Conserved strings in an Ising model with transverse fields on some sites on a bow tie

Each site has a spin ½ with Pauli matrices X, Y, Z, and a string is a product of these. Find the lowest eigenvalue E₀, and the next, of
  (a) H = −2Z₁Z₂ − 3Z₁Z₃ − 3Z₂Z₃ − 3Z₃Z₄ − 3Z₃Z₅ − 2Z₄Z₅ − 4X₅
  (b) H = −2Z₁Z₂ + 3Z₁Z₃ − 2Z₂Z₃ + 3Z₃Z₄ − 2Z₃Z₅ − 2Z₄Z₅ − X₁ − X₄
  (c) H = Z₁Z₂ + Z₁Z₃ + Z₂Z₃ + Z₃Z₄ + Z₃Z₅ + Z₄Z₅ − 4X₃
  (d) H = 3Z₁Z₂ + 3Z₁Z₃ + 3Z₂Z₃ + 3Z₃Z₄ + 3Z₃Z₅ + 3Z₄Z₅ − 2X₅

Lower bounds are rounded down. Percentages come from the rounded numbers as printed.

(a) A sum Σ aP of mutually anticommuting strings squares to Σ a², so it is at least −√(Σ a²). Splitting the terms into such groups,
  −4X₅ − 3Z₃Z₅ ≥ −√(16 + 9) = −5
  −2Z₁Z₂ − 3Z₁Z₃ − 3Z₂Z₃ − 3Z₃Z₄ − 2Z₄Z₅ ≥ −13 (term by term)
and E₀ ≥ −18.

The independent strings q₁ = Z₁Z₂, q₂ = Z₁Z₃ and q₃ = Z₃Z₄ commute with each other and with every term, so each can be set to ±1. Since Z₄Z₅ = q₃·Z₃Z₅, Z₁Z₂ = q₁, Z₁Z₃ = q₂, Z₂Z₃ = q₁q₂, Z₃Z₄ = q₃,
  H = −2q₁ − 3q₂ − 3q₁q₂ − 3q₃ + (−3 − 2q₃)Z₃Z₅ − 4X₅.
Here Z₃Z₅ and X₅ anticommute. In a sector their sum is traceless, and gives a square root with either sign.

Each row is a sector. Its lowest level is the constant, if any, minus the length of each vector of coefficients.
q₁ q₂ q₃ | constant | coefficients of Z₃Z₅, X₅ | lowest level
+ + + | −11 | (−5, −4) | −11 − √41 ≈ −17.403
+ + − | −5 | (−1, −4) | −5 − √17 ≈ −9.123
+ − + | 1 | (−5, −4) | 1 − √41 ≈ −5.403
+ − − | 7 | (−1, −4) | 7 − √17 ≈ 2.877
− + + | −1 | (−5, −4) | −1 − √41 ≈ −7.403
− + − | 5 | (−1, −4) | 5 − √17 ≈ 0.877
− − + | −1 | (−5, −4) | −1 − √41 ≈ −7.403
− − − | 5 | (−1, −4) | 5 − √17 ≈ 0.877

Each choice of the q's and of the roots' signs holds two states. So E₀ = −11 − √41 ≈ −17.4031, with two states. The next level is −5 − √17, and the gap is 6 − √17 + √41 ≈ 8.2800. The first bound was 3.4% too low.

(b) Grouping the terms,
  −X₁ + 3Z₁Z₃ ≥ −√(1 + 9) = −√10
  −X₄ + 3Z₃Z₄ ≥ −√(1 + 9) = −√10
  −2Z₁Z₂ − 2Z₂Z₃ − 2Z₃Z₅ − 2Z₄Z₅ ≥ −8 (term by term)
and E₀ ≥ −8 − 2√10 ≥ −14.3246.

The independent strings q₁ = Z₂Z₃ and q₂ = Z₃Z₅ commute with each other and with every term, so each can be set to ±1. Since Z₁Z₃ = q₁·Z₁Z₂, Z₄Z₅ = q₂·Z₃Z₄, Z₂Z₃ = q₁, Z₃Z₅ = q₂,
  H = −2q₁ − 2q₂ + (−2 + 3q₁)Z₁Z₂ − X₁ + (3 − 2q₂)Z₃Z₄ − X₄.
Here Z₁Z₂ and X₁ anticommute, and Z₃Z₄ and X₄ anticommute, while the two groups commute. In a sector both groups and their product are traceless, so each gives a square root with either sign.

q₁ q₂ | constant | coefficients of Z₁Z₂, X₁ | coefficients of Z₃Z₄, X₄ | lowest level
+ + | −4 | (1, −1) | (1, −1) | −4 − 2√2 ≈ −6.828
+ − | 0 | (1, −1) | (5, −1) | −√2 − √26 ≈ −6.513
− + | 0 | (−5, −1) | (1, −1) | −√2 − √26 ≈ −6.513
− − | 4 | (−5, −1) | (5, −1) | 4 − 2√26 ≈ −6.198

Each choice of the q's and of the roots' signs holds two states. So E₀ = −4 − 2√2 ≈ −6.8284, with two states. The next level is −√2 − √26, and the gap is 4 + √2 − √26 ≈ 0.3152. The first bound was 110% too low.

(c) Grouping the terms,
  −4X₃ + Z₁Z₃ ≥ −√(16 + 1) = −√17
  Z₁Z₂ + Z₂Z₃ + Z₃Z₄ + Z₃Z₅ + Z₄Z₅ ≥ −5 (term by term)
and E₀ ≥ −5 − √17 ≥ −9.1232.

The independent strings q₁ = Z₁Z₂, q₂ = Z₁Z₄ and q₃ = Z₁Z₅ commute with each other and with every term, so each can be set to ±1. Since Z₂Z₃ = q₁·Z₁Z₃, Z₃Z₄ = q₂·Z₁Z₃, Z₃Z₅ = q₃·Z₁Z₃, Z₁Z₂ = q₁, Z₄Z₅ = q₂q₃,
  H = q₁ + q₂q₃ + (1 + q₁ + q₂ + q₃)Z₁Z₃ − 4X₃.
Here Z₁Z₃ and X₃ anticommute. In a sector their sum is traceless, and gives a square root with either sign.

q₁ q₂ q₃ | constant | coefficients of Z₁Z₃, X₃ | lowest level
+ + + | 2 | (4, −4) | 2 − 4√2 ≈ −3.657
+ + − | 0 | (2, −4) | −2√5 ≈ −4.472
+ − + | 0 | (2, −4) | −2√5 ≈ −4.472
+ − − | 2 | (0, −4) | −2
− + + | 0 | (2, −4) | −2√5 ≈ −4.472
− + − | −2 | (0, −4) | −6
− − + | −2 | (0, −4) | −6
− − − | 0 | (−2, −4) | −2√5 ≈ −4.472

Each choice of the q's and of the roots' signs holds two states. So E₀ = −6, with four states. The next level is −2√5, and the gap is 6 − 2√5 ≈ 1.5279. The first bound was 52% too low.

(d) Grouping the terms,
  −2X₅ + 3Z₃Z₅ ≥ −√(4 + 9) = −√13
  3Z₁Z₂ + 3Z₁Z₃ + 3Z₂Z₃ + 3Z₃Z₄ + 3Z₄Z₅ ≥ −15 (term by term)
and E₀ ≥ −15 − √13 ≥ −18.6056.

The independent strings q₁ = Z₁Z₂, q₂ = Z₁Z₃ and q₃ = Z₃Z₄ commute with each other and with every term, so each can be set to ±1. Since Z₄Z₅ = q₃·Z₃Z₅, Z₁Z₂ = q₁, Z₁Z₃ = q₂, Z₂Z₃ = q₁q₂, Z₃Z₄ = q₃,
  H = 3q₁ + 3q₂ + 3q₁q₂ + 3q₃ + (3 + 3q₃)Z₃Z₅ − 2X₅.
Here Z₃Z₅ and X₅ anticommute. In a sector their sum is traceless, and gives a square root with either sign.

q₁ q₂ q₃ | constant | coefficients of Z₃Z₅, X₅ | lowest level
+ + + | 12 | (6, −2) | 12 − 2√10 ≈ 5.675
+ + − | 6 | (0, −2) | 4
+ − + | 0 | (6, −2) | −2√10 ≈ −6.325
+ − − | −6 | (0, −2) | −8
− + + | 0 | (6, −2) | −2√10 ≈ −6.325
− + − | −6 | (0, −2) | −8
− − + | 0 | (6, −2) | −2√10 ≈ −6.325
− − − | −6 | (0, −2) | −8

Each choice of the q's and of the roots' signs holds two states. So E₀ = −8, with six states. The next level is −2√10, and the gap is 8 − 2√10 ≈ 1.6754. The first bound was 133% too low.